Temple's inequality for a linear-plus-quadratic potential in three dimensions

(a) A particle in three dimensions has H = −∇² + V with V = r² + r/2 (ħ²/2m = 1). E₀ is its lowest energy. Enclose E₀ from the mean and variance of H in simple states, with a proved bound on the next level.
(b) As in (a), with V = r² + 2r.
(c) As in (a), with V = r² + 9r.

Bounds are rounded outwards (lower ones down, upper ones up), and energy variances are rounded up. Gaps and percentages come from the rounded numbers as printed.

(a) The ground state has no node, so work among radial states. Here ∇²ψ = ψ″ + 2ψ′/r, with weight r².

Let E₁ be the next level in this sector. The isotonic potential V₀ = r² − 3/(16r²) has levels eₙ = 4n + 5/2. Since
  r²(V − V₀ − 2/3) = r³/2 − 2r²/3 + 3/16 = (1/2)r(r − 1)² + (1/3)(r − 3/4)² ≥ 0
min–max gives E₁ ≥ 13/2 + 2/3 = 43/6.

If E₁ ≥ ρ, then (H − E₀)(H − ρ) ≥ 0, so a state of mean energy η < ρ and variance σ² gives Temple's bounds η − σ²/(ρ − η) ≤ E₀ ≤ η. Take ρ = 43/6.

For ψ = φ = e^(−5r/4), (H + 25/16)ψ = (r² + r/2 + 5/(2r))φ. Averaging over the normalized φ², ⟨rⁿ⁺¹⟩/⟨rⁿ⟩ = 2(n + 3)/5, so ⟨1/r²⟩ = 25/8, ⟨1/r⟩ = 5/4, ⟨r⟩ = 6/5, ⟨r²⟩ = 48/25, ⟨r³⟩ = 96/25 and ⟨r⁴⟩ = 1152/125. Then
  (ψ, (H + 25/16)ψ) = ⟨r² + r/2 + 5/(2r)⟩ = 48/25 + 3/5 + 25/8 = 1129/200
  ‖(H + 25/16)ψ‖² = ⟨r⁴ + r³ + r²/4 + 5r + 5/2 + 25/(4r²)⟩ = 1152/125 + 96/25 + 12/25 + 6 + 5/2 + 625/32 = 166269/4000
so η = −25/16 + 1129/200 = 1633/400 and σ² = 166269/4000 − (1129/200)² < 9.71. Thus E₀ ≥ 1633/400 − 9.71/(43/6 − 1633/400) > 0.93.

For ψ = (1 + 3r)φ with φ = e^(−2r), (H − 4)ψ = (3r³ + 5r²/2 − 47r/2 + 16 − 2/r)φ. Averaging over the normalized φ², ⟨rⁿ⁺¹⟩/⟨rⁿ⟩ = (n + 3)/4, so ⟨1/r²⟩ = 8, ⟨1/r⟩ = 2, ⟨r⟩ = 3/4, ⟨r²⟩ = 3/4, ⟨r³⟩ = 15/16, ⟨r⁴⟩ = 45/32, ⟨r⁵⟩ = 315/128 and ⟨r⁶⟩ = 315/64. Then
  ‖ψ‖² = ⟨9r² + 6r + 1⟩ = 27/4 + 9/2 + 1 = 49/4
  (ψ, (H − 4)ψ) = ⟨9r⁴ + 21r³/2 − 68r² + 49r/2 + 10 − 2/r⟩ = 405/32 + 315/32 − 51 + 147/8 + 10 − 4 = −33/8
  ‖(H − 4)ψ‖² = ⟨9r⁶ + 15r⁵ − 539r⁴/4 − 43r³/2 + 2481r²/4 − 762r + 350 − 64/r + 4/r²⟩ = 2835/64 + 4725/128 − 24255/128 − 645/32 + 7443/16 − 1143/2 + 350 − 128 + 32 = 77/4
so η = 4 + (−33/8)/(49/4) = 359/98 and σ² = (77/4)/(49/4) − (33/98)² < 1.46. Thus E₀ ≥ 359/98 − 1.46/(43/6 − 359/98) > 3.24.

So 3.24 ≤ E₀ ≤ 3.67, a gap of 12% of the zero-point energy. Numerically (uncertified) E₀ ≈ 3.551. On the same scale the lower bounds 0.93 and 3.24 miss it by 74% and 8.8%, and the upper bounds 4.09 and 3.67 by 15% and 3.4%. With the numerical E₁ ≈ 7.834 for ρ, the last state would give about 3.313 (uncertified).

(b) The isotonic potential V₀ = r² − 3/(16r²) has levels eₙ = 4n + 5/2. Since
  r²(V − V₀ − 5/3) = 2r³ − 5r²/3 + 3/16 = 2r(r − 1/2)² + (1/3)(r − 3/4)² ≥ 0
min–max gives E₁ ≥ 13/2 + 5/3 = 49/6.

Take ρ = 49/6.

For ψ = φ = e^(−3r/2), (H + 9/4)ψ = (r² + 2r + 3/r)φ. Averaging over the normalized φ², ⟨rⁿ⁺¹⟩/⟨rⁿ⟩ = (n + 3)/3, so ⟨1/r²⟩ = 9/2, ⟨1/r⟩ = 3/2, ⟨r⟩ = 1, ⟨r²⟩ = 4/3, ⟨r³⟩ = 20/9 and ⟨r⁴⟩ = 40/9. Then
  (ψ, (H + 9/4)ψ) = ⟨r² + 2r + 3/r⟩ = 4/3 + 2 + 9/2 = 47/6
  ‖(H + 9/4)ψ‖² = ⟨r⁴ + 4r³ + 4r² + 6r + 12 + 9/r²⟩ = 40/9 + 80/9 + 16/3 + 6 + 12 + 81/2 = 463/6
so η = −9/4 + 47/6 = 67/12 and σ² = 463/6 − (47/6)² = 569/36. Thus E₀ ≥ 67/12 − (569/36)/(49/6 − 67/12) = −199/372 > −0.54.

For ψ = (1 + 2r)φ with φ = e^(−2r), (H − 5)ψ = (2r³ + 5r² − 16r + 7)φ. Averaging over the normalized φ², ⟨rⁿ⁺¹⟩/⟨rⁿ⟩ = (n + 3)/4, so ⟨r⟩ = 3/4, ⟨r²⟩ = 3/4, ⟨r³⟩ = 15/16, ⟨r⁴⟩ = 45/32, ⟨r⁵⟩ = 315/128 and ⟨r⁶⟩ = 315/64. Then
  ‖ψ‖² = ⟨4r² + 4r + 1⟩ = 3 + 3 + 1 = 7
  (ψ, (H − 5)ψ) = ⟨4r⁴ + 12r³ − 27r² − 2r + 7⟩ = 45/8 + 45/4 − 81/4 − 3/2 + 7 = 17/8
  ‖(H − 5)ψ‖² = ⟨4r⁶ + 20r⁵ − 39r⁴ − 132r³ + 326r² − 224r + 49⟩ = 315/16 + 1575/32 − 1755/32 − 495/4 + 489/2 − 168 + 49 = 253/16
so η = 5 + (17/8)/7 = 297/56 and σ² = (253/16)/7 − (17/56)² = 6795/3136. Thus E₀ ≥ 297/56 − (6795/3136)/(49/6 − 297/56) = 2187/481 > 4.54.

So 4.54 ≤ E₀ ≤ 5.31, a gap of 15% of the zero-point energy. Numerically (uncertified) E₀ ≈ 5.074. On the same scale the lower bounds −0.54 and 4.54 miss it by 111% and 11%, and the upper bounds 5.59 and 5.31 by 10% and 4.7%. With the numerical E₁ ≈ 10.21 for ρ, the last state would give about 4.862 (uncertified).

(c) The Coulomb potential V₀ = −8/r has levels eₙ = −16/(n + 1)². Since
  r(V − V₀ − 71/4) = r³ + 9r² − 71r/4 + 8 = r(r − 1)² + 11(r − 75/88)² + 7/704 ≥ 0
min–max gives E₁ ≥ −4 + 71/4 = 55/4.

Take ρ = 55/4.

For ψ = φ = e^(−2r), (H + 4)ψ = (r² + 9r + 4/r)φ. Averaging over the normalized φ², ⟨rⁿ⁺¹⟩/⟨rⁿ⟩ = (n + 3)/4, so ⟨1/r²⟩ = 8, ⟨1/r⟩ = 2, ⟨r⟩ = 3/4, ⟨r²⟩ = 3/4, ⟨r³⟩ = 15/16 and ⟨r⁴⟩ = 45/32. Then
  (ψ, (H + 4)ψ) = ⟨r² + 9r + 4/r⟩ = 3/4 + 27/4 + 8 = 31/2
  ‖(H + 4)ψ‖² = ⟨r⁴ + 18r³ + 81r² + 8r + 72 + 16/r²⟩ = 45/32 + 135/8 + 243/4 + 6 + 72 + 128 = 9121/32
so η = −4 + 31/2 = 23/2 and σ² = 9121/32 − (31/2)² = 1433/32. Thus E₀ ≥ 23/2 − (1433/32)/(55/4 − 23/2) = −605/72 > −8.41.

For ψ = (1 + 3r)φ with φ = e^(−3r), (H − 11)ψ = (3r³ + 28r² − 51r + 16)φ. Averaging over the normalized φ², ⟨rⁿ⁺¹⟩/⟨rⁿ⟩ = (n + 3)/6, so ⟨r⟩ = 1/2, ⟨r²⟩ = 1/3, ⟨r³⟩ = 5/18, ⟨r⁴⟩ = 5/18, ⟨r⁵⟩ = 35/108 and ⟨r⁶⟩ = 35/81. Then
  ‖ψ‖² = ⟨9r² + 6r + 1⟩ = 3 + 3 + 1 = 7
  (ψ, (H − 11)ψ) = ⟨9r⁴ + 87r³ − 125r² − 3r + 16⟩ = 5/2 + 145/6 − 125/3 − 3/2 + 16 = −1/2
  ‖(H − 11)ψ‖² = ⟨9r⁶ + 168r⁵ + 478r⁴ − 2760r³ + 3497r² − 1632r + 256⟩ = 35/9 + 490/9 + 1195/9 − 2300/3 + 3497/3 − 816 + 256 = 271/9
so η = 11 + (−1/2)/7 = 153/14 and σ² = (271/9)/7 − (1/14)² = 7579/1764. Thus E₀ ≥ 153/14 − (7579/1764)/(55/4 − 153/14) = 13375/1422 > 9.40.

So 9.40 ≤ E₀ ≤ 10.93, a gap of 14% of the zero-point energy. Numerically (uncertified) E₀ ≈ 10.750. On the same scale the lower bounds −8.41 and 9.40 miss it by 178% and 13%, and the upper bounds 11.50 and 10.93 by 7.0% and 1.7%. With the numerical E₁ ≈ 19.56 for ρ, the last state would give about 10.431 (uncertified).